Closed-form bounds for a C₁₄H₁₄ hydrocarbon with one hexagon in the Hubbard model

The molecule is C₁₄H₁₄, with the SMILES C=Cc1cc(C=C)c(C=C)c(C=C)c1. Its 14 carbons, numbered in that order, have one π orbital each, and the 14 bonds are 1–2–…–7, 8–9–10, 11–12–13, 3–14, 5–8, 8–11 and 11–14. The Hamiltonian is H = −t Σ hᵢⱼ + U Σ nᵢ↑nᵢ↓, where hᵢⱼ = Σσ (c†ᵢσ cⱼσ + h.c.) hops along a bond. Here t = 1 and U = 6, so energies are in units of t.

We bracket E₀, the lowest energy of this finite lattice model with 14 π electrons, from the bond graph and its spectrum. Working figures are rounded, while bounds come from interval arithmetic.

Bounds are rounded outwards (lower ones down, upper ones up), and working figures to the nearest. Gaps and percentages come from the printed bounds.

The graph is bipartite, with the seven atoms 1, 3, 5, 7, 9, 11 and 13 on one sublattice and seven on the other, so by Lieb's theorem the ground state has spin 0. Its adjacency matrix A has no zero eigenvalues, and the eigenvalues are ±x, where y = x² solves y⁷ − 14y⁶ + 73y⁵ − 182y⁴ + 229y³ − 142y² + 40y − 4 = 0. So x = 2.36810, 1.72043, 1.61803, 1.22263, 0.84294, 0.61803 and 0.47633. Dropping the repulsion gives E₀ ≥ −2Σx ≥ −17.733.

Langer and Mattis's bound splits H − 21 by spin, into two copies of Tσ + 1.5Σsᵢ(nᵢσ − ½), where Tσ is one spin's hopping and sᵢ = 2nᵢ,−σ − 1 = ±1 is conserved. With s the diagonal matrix of those signs, each is at least −½tr√(A² + 2.25 − 1.5(As + sA)). Changing sign on one sublattice reverses only the last term, so by concavity it can be dropped:
E₀ ≥ 21 − tr√(A² + 2.25) ≈ 21 − 2(2.8032 + 2.2825 + 2.2064 + 1.9352 + 1.7206 + 1.6223 + 1.5738) = −7.2880, and the certified bound is E₀ ≥ −7.288.

Counting closed walks avoids the eigenvalues. From tr A² = 28, Jensen's inequality gives E₀ ≥ 21 − 14√(2 + 2.25) ≥ −7.862. The graph has 14 bonds, 18 two-bond paths, 24 three-bond paths, four three-armed stars and one 6-cycle, so tr A⁴ = 2×14 + 4×18 = 100 and tr A⁶ = 2×14 + 12×18 + 6×24 + 12×4 + 12×1 = 448. The Gauss rule with these moments of y = x² has nodes at the roots of 77y² − 434y + 318, 0.8657 and 4.7707, with weights 9.9333 and 4.0667. It can only overestimate √(y + 2.25), whose fourth derivative is negative, so E₀ ≥ −7.309, which recovers 96% of the 0.574 that Jensen lost.

For upper bounds, let the two spins fill the negative levels of −A with opposite staggered potentials ±Δ. At Δ = 2.7, with ω = √(x² + Δ²), each eigenvalue ±x contributes −x²/ω to the hopping energy and Δ/ω to the total staggered moment.

x | eigenvalues | ω | x²/ω | Δ/ω
2.36810 | 2 | 3.59136 | 1.56150 | 0.75180
1.72043 | 2 | 3.20154 | 0.92452 | 0.84334
1.61803 | 2 | 3.14770 | 0.83173 | 0.85777
1.22263 | 2 | 2.96392 | 0.50434 | 0.91096
0.84294 | 2 | 2.82852 | 0.25121 | 0.95456
0.61803 | 2 | 2.76983 | 0.13790 | 0.97479
0.47633 | 2 | 2.74169 | 0.08276 | 0.98479

The hopping energy is −8.58792, and the moment per atom is m = 0.896859. Each atom's double occupancy is (1 − mᵢ²)/4, and uneven moments only lower the total, so this spin-density wave's repulsion is at most 21(1 − m²) ≈ 4.10852, and E₀ ≤ −4.479. A self-consistent unrestricted determinant reaches −4.506, with |n↑ − n↓| = 0.94 (1, 7, 10, 13), 0.89 (2, 4, 6, 9, 12, 14), 0.85 (8) and 0.84 (3, 5, 11) on the atoms in brackets.

A product of singlets puts the six-electron ground state on the hexagon {3, 4, 5, 8, 11, 14} (at most −2.6485) and the two-electron one on 1–2, 6–7, 9–10 and 12–13 (3 − √13 = −0.6056 each). The other four bonds average to zero, so E₀ ≤ −5.070.

With the product of singlets, −7.288 ≤ E₀ ≤ −5.070, a gap of 44% of that state's binding energy from separate atoms. The ground state is also a trial state at any other U′, with energy E₀ + (U′ − 6)D, where D = Σ⟨nᵢ↑nᵢ↓⟩. Langer and Mattis's bound is −11.453 at U′ = 2.5 and −3.236 at U′ = 16.5, so (−3.236 + 5.070)/10.5 ≤ D ≤ (−5.070 + 11.453)/3.5. The mean double occupancy D/14 therefore lies between 0.012 and 0.131.